Casimir inequalities for a spin-(½, 3/2, ½) Heisenberg strip with three sites, one square and one pendant spin per cell

Each cell n ∈ ℤ has spins aₙ, bₙ and cₙ of lengths ½, 3/2 and ½ (ħ = 1), and

H = Σₙ [aₙ·bₙ + aₙ·cₙ + cₙ·aₙ₊₂ + cₙ·cₙ₊₁].

Bound the ground-state energy per cell, e, in exact rationals by adding angular momenta.

Bounds and percentage ranges are rounded outwards (lower ends down, upper ends up). The gap and percentages come from the printed bounds.

Averaged over n, let x = ⟨aₙ·bₙ⟩, y = ⟨aₙ·cₙ + cₙ·aₙ₊₂⟩/2 and z = ⟨cₙ·cₙ₊₁⟩, so that e = x + 2y + z. A block here is two groups of spins, with one coupling inside each and one between them. The pairs in a group of total length A add up to [A(A + 1) − Σs(s + 1)]/2, and groups of lengths A ≥ B have a scalar product in [−B(A + 1), AB]. A block's lowest level, averaged over its images under the lattice's symmetries, is a linear inequality on the means, and a linear program combines these.

Single bonds give x ≥ −5/4, y ≥ −3/4 and z ≥ −3/4, so e ≥ −5/4 − 3/2 − 3/4 = −7/2 = −3.5.

Blocks of three spins:
- a₁·(b₁ + c₁) ≥ −½×(2 + 1), so x + y ≥ −3/2 (the last optimum had −2).
- c₂·(c₁ + a₂) ≥ −½×(1 + 1), so y + z ≥ −1 (was −3/2).
Then e = (x + y) + (y + z) ≥ −3/2 − 1 = −5/2 = −2.5. An optimal point is x = −1, y = −1/2, z = −1/2.

Blocks of four spins:
- a₃·(c₁ + b₃ + c₃) ≥ −½×(5/2 + 1), so x + 2y ≥ −7/4 (was −2).
- c₂·(c₁ + a₂ + c₃) ≥ −½×(3/2 + 1), so y + 2z ≥ −5/4 (was −3/2).
Then e = (1/2)(x + y) + (1/2)(x + 2y) + (1/2)(y + 2z) ≥ −3/4 − 7/8 − 5/8 = −9/4 = −2.25. An optimal point is x = −5/4, y = −1/4, z = −1/2. Such blocks of five or six gain nothing in x, y and z alone.

All two-group blocks of up to six among nine consecutive spins (ordered a₁, b₁, c₁, a₂, …), with 18 unknowns, stay at −9/4.

From above, take products of blocks in which two groups at full length are coupled to their least total spin. The projection theorem gives the moments, and a bond between blocks has their product. Periods of 1, 2 and 3 cells were searched.
- Single spins, repeated every two cells: point a₁, b₂, c₂ up and b₁, c₁, a₂ down. Then x = −3/4, y = −1/4 and z = −1/4, so e ≤ −3/2 = −1.5.
- Pairs, repeated every two cells: couple b₁ with a₁ to total spin 1, pointing up, so that ⟨a₁·b₁⟩ = −5/4, ⟨bᶻ₁⟩ = 5/4 and ⟨aᶻ₁⟩ = −1/4; likewise b₂ with a₂, pointing down; point c₁ up and c₂ down. Then x = −5/4, y = −1/8 and z = −1/4, so e ≤ −7/4 = −1.75.
- Up to five spins, repeated every two cells: couple b₁ + c₁ (spin 2) with a₁ to total spin 3/2, pointing up, so that ⟨a₁·b₁⟩ = −9/8, ⟨a₁·c₁⟩ = −3/8, ⟨bᶻ₁⟩ = 27/20, ⟨cᶻ₁⟩ = 9/20 and ⟨aᶻ₁⟩ = −3/10; likewise b₂ + c₂ with a₂, pointing down. Then x = −9/8, y = (−2×3/8 − 2×27/200)/4 = −51/200 and z = −81/400, so e ≤ −147/80 = −1.8375.

Numerically, locally translation-invariant density matrices on 9 spins certify e ≥ −2.081 (2 s for the best cluster tried), and a matrix-product state of bond dimension 32 certifies e ≤ −2.041 (1 s). The gap between the rational bounds −9/4 and −147/80 is 0.413, about 20% of |e| ≈ 2.041. By the numerical bounds, the rational lower bound's own error is 40 to 51% of that gap.

The matrix-product state has x = −1.140, y = −0.268 and z = −0.366 (uncertified). Its excess over −9/4 is the sum of each inequality's slack times its multiplier:

inequality | slack | multiplier | product
x + y ≥ −3/2 | 0.092 | 1/2 | 0.046
x + 2y ≥ −7/4 | 0.074 | 1/2 | 0.037
y + 2z ≥ −5/4 | 0.250 | 1/2 | 0.125

These products, from the rounded means, add up to 0.208.